Barta bounds for the 4dδ level of AlHe¹⁴⁺ at R = 0.5

An electron in ℝ³ has H = −½Δ − 13/r_A − 2/r_B in atomic units, with A and B fixed 0.5 apart. With ξ = (r_A+r_B)/0.5 and η = (r_B−r_A)/0.5, 4dδ is ρ²e^(2iφ)f(ξ)g(η), in cylindrical ρ and φ, where f has one node and g has no node. We enclose its energy E without any integral.

Bounds are rounded outwards (lower ones down, upper ones up). Gaps come from the printed bounds.

For E = −8p², 2r_Ar_B(H−E) acts on fg as the sum of
X = −(ξ²−1)∂² − 6ξ∂ + p²(ξ²−1) − 7.5ξ and Y = −(1−η²)∂² + 6η∂ + p²(1−η²) − 5.5η.
X's second eigenvalue α and Y's lowest β grow with p and cancel at 4dδ, so α + β ≥ 0 at some p proves E ≥ −8p². Barta's inequality, applied between the nodes, keeps them within the ranges of Xf/f and Yg/g for trial functions with the right numbers of nodes. These ratios have poles unless Xf and Yg vanish at the nodes.

From below, take p = 0.92, t = (ξ−1)/(ξ+1) in [0,1), and f = (ξ+1)^(1.077) e^(−0.92ξ)h(t). Then Xf/f has the term (1.84×4.077 − 7.5)ξ ≥ 0.00168, and the rest is −5.2127 − 3.3139t − [t(1−t)²h″ + (3 − 3.526t − 3.154t²)h′]/h. Put h = (t−0.5657)exp(∫v dt) with v ≈ 0.0187, which makes Xf vanish at 0.5657. That makes the rest
0.0344 − 0.0407t + 0.0223t² − 0.0003t³,
whose turning and end values are 0.0344 at t = 0, 0.0155 at 0.93 and 0.0156 at 1. Adding the ξ term's 0.00168, α ≥ 0.017.
Put g = exp(∫v dη) with v = 0.917. Then Yg/g = 0.8464 − 5.5η − 0.8464η² − (1−η²)(0.8409) + 6η(0.917)
= 0.0055 + 0.002η − 0.0055η²,
whose turning and end values are −0.0020 at η = −1, 0.0057 at 0.18 and 0.0020 at 1. So β ≥ −0.002, α + β ≥ 0.015, and E ≥ −8(0.92)² ≥ −6.772. Here and below, coefficients are shown rounded, but each step and value uses the exact ones.

From above, take p = 0.918, and f = (ξ+1)^(1.084) e^(−0.918ξ)h(t). Then Xf/f has the term (1.836×4.084 − 7.5)ξ ≤ −0.001776, and the rest is −5.2422 − 3.3431t − [t(1−t)²h″ + (3 − 3.504t − 3.168t²)h′]/h. Put h = (t−0.567)exp(∫v dt) with v ≈ 0.0247, which makes Xf vanish at 0.567. That makes the rest
−0.0252 − 0.0185t + 0.0300t² − 0.0006t³,
whose turning and end values are −0.0252 at t = 0, −0.0281 at 0.31 and −0.0143 at 1. Adding the ξ term's −0.001776, α ≤ −0.016.
Put g = exp(∫v dη) with v = 0.917. Then Yg/g = 0.8427 − 5.5η − 0.8427η² − (1−η²)(0.8409) + 6η(0.917)
= 0.0018 + 0.002η − 0.0018η²,
whose turning and end values are −0.0020 at η = −1, 0.0024 at 0.54 and 0.0020 at 1. So β ≤ 0.003, α + β ≤ −0.013, and E ≤ −8(0.918)² ≤ −6.741.

At p = 0.92, α's floor 0.017 becomes −1.37 with the node 0.5657 at 0.5557 and −1.09 with the node 0.5657 at 0.5757. At p = 0.92, β's floor −0.002 becomes −5.50 without the coefficient 0.917. Without (ξ+1)^(1.077), Xf/f would fall like −1.98ξ and give no bound.

Tuning p, the nodes and the polynomials in the two exponents, of the listed degrees in t and η, gives these bounds on E. It starts from a fit to the finite-difference results below. The slack is how far the floors lie under α and β at the true p.
degrees | lower | upper | gap/(−E) | slack under α, β | time
1, 0 | −10.4 | −4.6 | 86% | 0.001, 6 | 60 ms
1, 1 | −6.7584 | −6.7533 | 0.075% | 0.001, 0.003 | 50 ms
2, 2 | −6.75619 | −6.75606 | 0.0019% | 2×10⁻⁵, 0.0001 | 50 ms
2, 3 | −6.756123 | −6.756094 | 0.00043% | 2×10⁻⁵, 2×10⁻⁵ | 50 ms
3, 4 | −6.75610604 | −6.75610514 | 1.3×10⁻⁵% | <10⁻⁶, <10⁻⁶ | 60 ms

Finite differences, uncertified, give E ≈ −6.75611 and α = −β ≈ −0.003452, with f vanishing at t ≈ 0.566.